Completing the square for a hindered plane rotor

(a) A plane rotor has H = −d²/dθ² + V with V = 4 cos 2θ, on 2π-periodic functions and in units of its rotational constant. E₀ is its lowest energy. Bound E₀ from below by factorizing H, and from above by a trial state.
(b) As in (a), with V = 9 cos 2θ.

Bounds are rounded outwards (lower ones down, upper ones up). Gaps, and the percentages by which bounds miss, come from the rounded numbers as printed.

(a) The ground state has no node, so work among states even in θ. With c = cos θ ∈ [−1, 1], V = 8c² − 4.

For real W(θ), integrating ‖ψ′ + Wψ‖² by parts gives H = A†A + U, with A = d/dθ + W and U = V + W′ − W². As A†A ≥ 0, E₀ ≥ inf U, and a number lies under U if the difference can be written with no negative term.

With W = ac sin θ, U = a²c⁴ + (−a² + 2a + 8)c² − a − 4, and inf U is largest near a = −2.29. For W = −(7c/3) sin θ,
  W′ = 7/3 − 14c²/3 and W² = 49c²/9 − 49c⁴/9
  U = 49c⁴/9 − 19c²/9 − 5/3
  U + 15/8 = 49c⁴/9 − 19c²/9 + 5/24 = (49/9)(c² − 19/98)² + 13/3528 ≥ 0
so E₀ ≥ −15/8 = −1.875.

With W = (bc³ + ac) sin θ, U = b²c⁸ + (2ab − b²)c⁶ + (a² − 2ab + 4b)c⁴ + (−a² + 2a − 3b + 8)c² − a − 4, and inf U is largest near a = −2.38 and b = −1.09. For W = (−19c³/16 − 19c/8) sin θ,
  W′ = −19c⁴/4 − 19c²/16 + 19/8 and W² = −361c⁸/256 − 1083c⁶/256 + 361c²/64
  U = 361c⁸/256 + 1083c⁶/256 − 19c⁴/4 + 75c²/64 − 13/8
  U + 13/8 = (361/256)c⁴(c² − 1/2)² + (361/64)c²(c² − 275/608)² + 1175c²/65536 ≥ 0
so E₀ ≥ −13/8 = −1.625.

Upper bound. The mean energy of any trial state is at least E₀. Take ψ = 1 − 4c²/5, so that ψ′ = (8c/5) sin θ. Averaging over the normalized measure, ⟨cⁿ⁺²⟩/⟨cⁿ⟩ = (n + 1)/(n + 2) and odd moments vanish, so ⟨c²⟩ = 1/2, ⟨c⁴⟩ = 3/8 and ⟨c⁶⟩ = 5/16. Then
  norm = ⟨16c⁴/25 − 8c²/5 + 1⟩ = 6/25 − 4/5 + 1 = 11/25
  kinetic = ⟨−64c⁴/25 + 64c²/25⟩ = −24/25 + 32/25 = 8/25
  potential = ⟨128c⁶/25 − 384c⁴/25 + 72c²/5 − 4⟩ = 8/5 − 144/25 + 36/5 − 4 = −24/25
and E₀ ≤ (8/25 − 24/25)/(11/25) = −16/11 < −1.4545.

A more flexible state does better. Take ψ = 1 − 19c²/16 + 3c⁴/8, so that ψ′ = (19c/8 − 3c³/2) sin θ. With ⟨c⁸⟩ = 35/128 and ⟨c¹⁰⟩ = 63/256 as well,
  norm = ⟨9c⁸/64 − 57c⁶/64 + 553c⁴/256 − 19c²/8 + 1⟩ = 315/8192 − 285/1024 + 1659/2048 − 19/16 + 1 = 3135/8192
  kinetic = ⟨−9c⁸/4 + 75c⁶/8 − 817c⁴/64 + 361c²/64⟩ = −315/512 + 375/128 − 2451/512 + 361/128 = 89/256
  potential = ⟨9c¹⁰/8 − 123c⁸/16 + 667c⁶/32 − 1769c⁴/64 + 35c²/2 − 4⟩ = 567/2048 − 4305/2048 + 3335/512 − 5307/512 + 35/4 − 4 = −949/1024
and E₀ ≤ (89/256 − 949/1024)/(3135/8192) = −4744/3135 < −1.5132.

So −1.6250 ≤ E₀ ≤ −1.5132, a gap of 4.5% of the zero-point energy (2.49). Numerically (uncertified) E₀ ≈ −1.51396. On the same scale the lower bounds −1.8750 and −1.6250 miss it by 14% and 4.5%, and the upper bounds −1.4545 and −1.5132 by 2.4% and 0.031%. In the numerical state, and for the last W, ⟨A†A⟩ makes up 9% of E₀ + 13/8 and ⟨U + 13/8⟩ the other 91%.

(b) With c = cos θ ∈ [−1, 1], V = 18c² − 9.

With W = ac sin θ, U = a²c⁴ + (−a² + 2a + 18)c² − a − 9, and inf U is largest near a = −3.71. For W = −(7c/2) sin θ,
  W′ = 7/2 − 7c² and W² = 49c²/4 − 49c⁴/4
  U = 49c⁴/4 − 5c²/4 − 11/2
  U + 4337/784 = 49c⁴/4 − 5c²/4 + 25/784 = (49/4)(c² − 5/98)² ≥ 0
so E₀ ≥ −4337/784 > −5.532.

With W = (bc³ + ac) sin θ, U = b²c⁸ + (2ab − b²)c⁶ + (a² − 2ab + 4b)c⁴ + (−a² + 2a − 3b + 18)c² − a − 9, and inf U is largest near a = −3.86 and b = −1.90. For W = (−39c³/20 − 77c/20) sin θ,
  W′ = −39c⁴/5 − 37c²/20 + 77/20 and W² = −1521c⁸/400 − 897c⁶/80 + 77c⁴/400 + 5929c²/400
  U = 1521c⁸/400 + 897c⁶/80 − 3197c⁴/400 + 531c²/400 − 103/20
  U + 103/20 = c²(c² − 1/3)²(1521c²/400 + 2187/200) + (45/16)c²(c² − 1/5)² ≥ 0
so E₀ ≥ −103/20 = −5.15.

Upper bound. Take ψ = 1 − c², so that ψ′ = 2c sin θ. Averaging over the normalized measure, ⟨cⁿ⁺²⟩/⟨cⁿ⟩ = (n + 1)/(n + 2) and odd moments vanish, so ⟨c²⟩ = 1/2, ⟨c⁴⟩ = 3/8 and ⟨c⁶⟩ = 5/16. Then
  norm = ⟨c⁴ − 2c² + 1⟩ = 3/8 − 1 + 1 = 3/8
  kinetic = ⟨−4c⁴ + 4c²⟩ = −3/2 + 2 = 1/2
  potential = ⟨18c⁶ − 45c⁴ + 36c² − 9⟩ = 45/8 − 135/8 + 18 − 9 = −9/4
and E₀ ≤ (1/2 − 9/4)/(3/8) = −14/3 < −4.666.

A more flexible state does better. Take ψ = 1 − 7c²/4 + 4c⁴/5, so that ψ′ = (7c/2 − 16c³/5) sin θ. With ⟨c⁸⟩ = 35/128 and ⟨c¹⁰⟩ = 63/256 as well,
  norm = ⟨16c⁸/25 − 14c⁶/5 + 373c⁴/80 − 7c²/2 + 1⟩ = 7/40 − 7/8 + 1119/640 − 7/4 + 1 = 191/640
  kinetic = ⟨−256c⁸/25 + 816c⁶/25 − 693c⁴/20 + 49c²/4⟩ = −14/5 + 51/5 − 2079/160 + 49/8 = 17/32
  potential = ⟨288c¹⁰/25 − 1404c⁸/25 + 873c⁶/8 − 8397c⁴/80 + 99c²/2 − 9⟩ = 567/200 − 2457/160 + 4365/128 − 25191/640 + 99/4 − 9 = −3249/1600
and E₀ ≤ (17/32 − 3249/1600)/(191/640) = −4798/955 < −5.024.

So −5.150 ≤ E₀ ≤ −5.024, a gap of 3.2% of the zero-point energy (3.97). Numerically (uncertified) E₀ ≈ −5.0330. On the same scale the lower bounds −5.532 and −5.150 miss it by 13% and 2.9%, and the upper bounds −4.666 and −5.024 by 9.2% and 0.23%. In the numerical state, and for the last W, ⟨A†A⟩ makes up 19% of E₀ + 103/20 and ⟨U + 103/20⟩ the other 81%.